# A lower bound from separate bonds, with squares for the couplings between them: two C–H σ bonds and one empty orbital of methyllithium with its C–H3, C–H4 and C–H5 bonds stretched to 1.70 Å

Methyllithium (CH₃Li, SMILES [Li]C), with its C–H3, C–H4 and C–H5 bonds stretched from 1.09 to 1.70 Å. We keep 4 electrons in 5 atom-centred combinations of RHF/def2-SVP orbitals, and freeze the other 8. They are 1 = sp(C→H3), 2 = s(H3), 3 = sp(C→H4), 4 = s(H4), 5 = p(Li). Only the Coulomb integrals (pp|qq) and the larger exchange integrals (pq|pq) are kept, and the mean field of the others is included in h. Off-diagonal elements of h that are smaller than 20 millihartree are dropped.

H = Σ h_pq E_pq + ½ Σ (pq|rs) (E_pq E_rs − δ_qr E_ps), where E_pq = a†_p↑ a_q↑ + a†_p↓ a_q↓. It is defined by these rounded integrals, in units of 5 millihartree, with h_pq = h_qp and (pq|rs) = (qp|rs) = (rs|pq). Any others are zero.
h11 = −303, h22 = −247, h33 = −303, h44 = −247, h55 = −119, h12 = −33, h13 = −8, h14 = −4, h15 = 7, h23 = −4, h25 = 4, h34 = −33, h35 = −7, h45 = −4
(11|11) = 135, (11|22) = 71, (11|33) = 113, (11|44) = 56, (11|55) = 40, (22|22) = 138, (22|33) = 56, (22|44) = 38, (22|55) = 32, (33|33) = 135, (33|44) = 71, (33|55) = 40, (44|44) = 138, (44|55) = 32, (55|55) = 53
(13|13) = 10

Proved bounds are rounded outwards, the gaps between them come from the printed numbers, and a number after “at most” is rounded up. Means, estimates and other approximate numbers below are rounded one at a time, so a list of them can miss its exact total in the last digit, and one that shows as zero may just be small. The bounds and gains that are used to compare choices come from unrounded coefficients, so a proof with rounded ones can differ from them. Choices that are combined are tuned again together, so their gains do not simply add.

The aim is to bound the lowest energy E of 4 electrons from below, while solving nothing larger than two orbitals. Write E12 for E_pq with p = 1 and q = 2, n1 = E11, T12 = E12 + E21, d1 = n1 (n1 − 1)/2 for double occupation, and |X|² = X†X.

An exchange integral K = (pq|pq) contributes −½ K n_p n_q − 2K S_p·S_q + K P_pq to H, where S_p is the spin in orbital p and P_pq = (E_pq² + E_qp²)/2 moves a pair. Between fragments, count its first term as part of the Coulomb repulsion.

## Choosing the fragments

Keep together pairs of orbitals that form bonds in the Hartree–Fock state, and give each fragment the number of electrons that it has there, rounded:
A: orbitals 1 and 2, joined by h12 = −33, with two electrons
B: orbitals 3 and 4, joined by h34 = −33, with two electrons
C: orbital 5, with no electrons
Solving each bond in the mean field of the rest gives occupations near m = (0.9, 1.1, 0.9, 1.1, 0). The potential that these put on each orbital from the other fragments is (158.8, 92.2, 158.8, 92.2, 142.4). Measure each fragment's excess of electrons Q, and each bond's dipole D, from them:
QA = n1 + n2 − 2, QB = n3 + n4 − 2, QC = n5
DA = (n1 − n2)/2 + 0.1, DB = (n3 − n4)/2 + 0.1

Then, with the mean field's double counting as the constant,
H = −244.34 + HA + HB + HC + W − 8 T13 − 4 T14 + 7 T15 − 4 T23 + 4 T25 − 7 T35 − 4 T45 − 20 S1·S3 + 10 P13
HA = −144.2 n1 − 154.8 n2 + 135 d1 + 138 d2 + 71 n1 n2 − 33 T12
HB = −144.2 n3 − 154.8 n4 + 135 d3 + 138 d4 + 71 n3 n4 − 33 T34
HC = 23.4 n5 + 53 d5
W = 64.5 QA QB + 36 QA QC + 35 QA DB + 36 QB QC + 35 QB DA + 8 QC DA + 8 QC DB + 34 DA DB

## A trial state

Each bond's lowest singlet comes from a 3 × 3 matrix. With the electrons created in the order of their orbitals, up before down, the fragments' states are close to
φA = 28|20⟩ + 50|↑↓⟩ − 50|↓↑⟩ + 34|02⟩, with ⟨HA⟩ ≈ −269.14 and ⟨DA²⟩ ≈ 0.28
φB = 28|20⟩ + 50|↑↓⟩ − 50|↓↑⟩ + 34|02⟩, with ⟨HB⟩ ≈ −269.14 and ⟨DB²⟩ ≈ 0.28
φC = |0⟩, with ⟨HC⟩ ≈ 0.00
From the unrounded means, their product Φ has an energy of about −782.55. Mixing in a little of what the couplings do to it, in amounts that are tuned numerically with the whole of H, gives
ψ = (1 − 0.13 DA DB + 0.06 E13 + 0.03 E14 + 0.06 E31 + 0.03 E32 − 0.1 E51 − 0.05 E52 + 0.1 E53 + 0.05 E54) Φ
and summing exactly over its determinants shows that E ≤ −786.93.

## A first bound

Each T lies between −2 and 2, so the hops between fragments contribute at least −76. Each P_pq − 2 S_p·S_q is at least −1, as its two parts act on different occupations, so the exchange contributes at least −10. W has only cross terms, and since 2xy ≥ −x² − y², it becomes a sum of squares once enough of each Q² and D² is added. What is added is subtracted from that fragment's Hamiltonian. The amounts are tuned numerically. A Q² costs nothing so long as the fragment still prefers its own number of electrons, but a D² costs its mean value, so the tuning keeps those small.

Completing squares exactly, with the last Q eliminated, confirms that
W + 63.5 QA² + 63.5 QB² + 0.1 QC² + 26.9 DA² + 26.9 DB² ≥ 0.
Subtract from each fragment's Hamiltonian all the terms that were added for it to complete squares, and also μQ, with μ = −10, which changes nothing as the Q add up to zero. Its lowest levels with each number of electrons, rounded down, are then these.

| fragment | 0 | 1 | 2 | 3 | 4 |
| --- | --- | --- | --- | --- | --- |
| A | −274.27 | −263.10 | −277.79 | −263.52 | −275.27 |
| B | −274.27 | −263.10 | −277.79 | −263.52 | −275.27 |
| C | 0.00 | 33.30 | 119.40 | none | none |

Adding the lowest of each gives E ≥ −244.34 − 76 − 10 − 277.79 − 277.79 = −885.92.

The lower bound is at most 98.99 below the upper bound. Evaluating each nonnegative part in ψ shows where that slack lies.

| part | slack |
| --- | --- |
| the bound on the hops | 68.44 |
| the bound on the exchange | 10.05 |
| the quadratic form | 15.85 |
| fragment A, above its lowest level | 1.66 |
| fragment B, above its lowest level | 1.66 |
| fragment C, above its lowest level | 1.33 |

## What to improve

The couplings lower the energy from Φ to ψ by only about 4.38, as they act at second order, while this bound pays for them at first order. The cure is to use squares whose large part gives zero on Φ.

For the hops, it may help to use each bond's bonding and antibonding orbitals, which are nearly full and nearly empty unless the bond is stretched. Name them after the bond, with a star for antibonding. Before normalizing, simple ones are
A = (1, 1) and A* = (1, −1) on orbitals 1 and 2, with ⟨nA*⟩ ≈ 0.11 in φA
B = (1, 1) and B* = (1, −1) on orbitals 3 and 4, with ⟨nB*⟩ ≈ 0.11 in φB
Between the normalized orbitals, the hops are
−8 T(A, B) − 4 T(A, B*) − 4 T(A*, B) + (11/√2) T(A, 5) + (3/√2) T(A*, 5) − (11/√2) T(B, 5) − (3/√2) T(B*, 5)

With the best coefficients, better squares would gain this much (computed, not proved).

| better squares for | gain |
| --- | --- |
| the hops as they stand | 44.83 |
| the hops in terms of bonding and antibonding orbitals | 57.41 |
| the exchange | 5.29 |
| the dipoles | 15.40 |

Combined with the exchange and the dipoles, the two ways of treating the hops would gain about 70.81 and 80.15 in all, when tuned together. Treat the hops in terms of bonding and antibonding orbitals, the exchange and the dipoles.

Besides rounding, two things can make a proof fall short: its tuning leaves safety margins, and it doesn't split a coupling between two fragments if either unrounded part would be under a fifth of it.

## Squares for the hops that Pauli's principle blocks

A hop τ T between two nearly full orbitals p and q can hardly act. Summing over spin, |α a_p† − τ a_q†|²/α = τ T_pq + α (2 − n_p) + (τ²/α)(2 − n_q), in which both new terms nearly vanish on Φ. Between two nearly empty orbitals, use |α a_p + τ a_q|²/α in the same way. With α tuned, and rounding up,
−8 T(A, B) + 8(2 − nA) + 8(2 − nB) ≥ 0
(3/√2) T(A*, 5) + 2.2 nA* + 2.05 n5 ≥ 0
−(3/√2) T(B*, 5) + 2.2 nB* + 2.05 n5 ≥ 0

## Squares for the charge transfer

Let [Q > 0] and [Q < 0] project on too many and too few electrons in the fragment of orbital p. Removing an electron from p either starts from Q > 0 or ends at Q < 0, so, summing over spin,
|α a_p [Q > 0] + τ a_q|²/α + |α′ a_p† [Q < 0] − τ a_q†|²/α′ = τ T_pq + α n_p [Q > 0] + (τ²/α) n_q + α′ (2 − n_p) [Q < 0] + (τ²/α′)(2 − n_q).
The terms with α and α′ act only on ionized fragments, whose levels have room to come down. A hop's coefficient can be split into a part τ for each of its ends, to use the room in both fragments. With tuned values, and rounding up,
−4 T(A, B*) + 22 nB* [QB > 0] + 0.73 nA + 4.37(2 − nB*) [QB < 0] + 3.67(2 − nA) ≥ 0
−4 T(A*, B) + 22 nA* [QA > 0] + 0.73 nB + 4.37(2 − nA*) [QA < 0] + 3.67(2 − nB) ≥ 0
(11/√2) T(A, 5) + 20 n5 [QC > 0] + 3.03 nA ≥ 0
−(11/√2) T(B, 5) + 20 n5 [QC > 0] + 3.03 nB ≥ 0

## Squares for the exchange

The spin S_p of one orbital in a bond turns the bond's singlet into its triplet. So does the anti-Hermitian spin current S_pq − S_qp, where S_pq = ½ a_p† σ a_q with σ the Pauli matrices. A combination Y of the two annihilates the singlet if, apart from its sign, the current's coefficient is the covalent amplitude divided by the sum of the ionic ones. Rounding that gives
Y1 = S1 − 0.81(S12 − S21)
Y3 = S3 − 0.81(S34 − S43)

For a spin S_r in another fragment, summing over components, |α Y_p + ½ τ S_r|²/α = τ S_p·S_r + α |Y_p|² + (τ²/4α) S_r², and α can grow until an excited level of p's fragment comes down to its ground state. With tuned values, and rounding up,
−10 S1·S3 + 11|Y1|² + 2.28 S3² ≥ 0
−10 S1·S3 + 11|Y3|² + 2.28 S1² ≥ 0

Removing a pair from orbital p, with b_p = a_p↓ a_p↑, either starts from Q > 0 in its fragment or ends at Q < −1. With brackets for the projectors on these, and e_p = 1 − n_p + d_p for an empty orbital, the squares |α b_p [Q > 0] + τ b_q|²/α + |α′ b_p† [Q < −1] + τ b_q†|²/α′ give, after rounding up,
5 P13 + 11 d1 [QA > 0] + 2.28 d3 + 28 e1 [QA < −1] + 0.9 e3 ≥ 0
5 P13 + 11 d3 [QB > 0] + 2.28 d1 + 28 e3 [QB < −1] + 0.9 e1 ≥ 0

## Squares for the dispersion

Give half of each product of two dipoles to each of its bonds. The terms of W with a dipole are then Σ D V, where the fields are
VA = 35 QB + 8 QC + 17 DB
VB = 35 QA + 8 QC + 17 DA
D doesn't vanish on a bond's state φ, but the anti-Hermitian current E_pq − E_qp excites φ in nearly the same way. So R = D + y (E_pq − E_qp) nearly annihilates it, when y minimizes the length of Rφ:
RA = DA − 0.31(E12 − E21), with ⟨|RA|²⟩ ≈ 0.003 in φA
RB = DB − 0.31(E34 − E43), with ⟨|RB|²⟩ ≈ 0.003 in φB
The current drops out of the cross term of the square w |R + V/2w|² = w |R|² + D V + V²/4w, because it commutes with V. That replaces D V by −V²/4w, a polarization energy, and subtracts w |R|² from the bond's Hamiltonian. So w can grow until that brings one of the bond's other levels down to φ. Tuning all the coefficients together gives w = 46.1 for A and w = 46.1 for B. What is left of W is its terms with two Q, which we call W′.

## The improved bound

Completing squares exactly, with the last Q eliminated, confirms that
W′ − VA²/184.4 − VB²/184.4 + 42.9 QA² + 42.9 QB² + 4.2 DA² + 4.2 DB² ≥ 0.
Subtract from each fragment's Hamiltonian all the terms that were added for it to complete squares, and also μQ, with μ = −22, which changes nothing as the Q add up to zero. Its lowest levels with each number of electrons, rounded down, are then these.

| fragment | 0 | 1 | 2 | 3 | 4 |
| --- | --- | --- | --- | --- | --- |
| A | −277.09 | −279.89 | −281.07 | −278.18 | −238.31 |
| B | −277.09 | −279.89 | −281.07 | −278.18 | −238.31 |
| C | 0.00 | 1.30 | 55.60 | none | none |

Adding the lowest of each gives E ≥ −244.34 − 281.07 − 281.07 = −806.48.

The lower bound is at most 19.55 below the upper bound. Evaluating each nonnegative part in ψ shows where that slack lies.

| part | slack |
| --- | --- |
| the squares for T(A, B) | 1.56 |
| the squares for T(A, B*) | 1.50 |
| the squares for T(A*, B) | 1.50 |
| the squares for T(A, 5) | 3.54 |
| the squares for T(A*, 5) | 0.37 |
| the squares for T(B, 5) | 3.54 |
| the squares for T(B*, 5) | 0.37 |
| the squares for S1·S3 | 2.55 |
| the squares for P13 | 0.92 |
| the square with RA | 0.47 |
| the square with RB | 0.47 |
| the quadratic form | 1.61 |
| fragment A, above its lowest level | 0.55 |
| fragment B, above its lowest level | 0.55 |
| fragment C, above its lowest level | 0.05 |

## Result

So −806.48 ≤ E ≤ −786.93 is proved for this Hamiltonian. The window is 19.55 wide (about 98 millihartree). Diagonalizing in floating point gives E ≈ −787.51, which isn't part of the proof.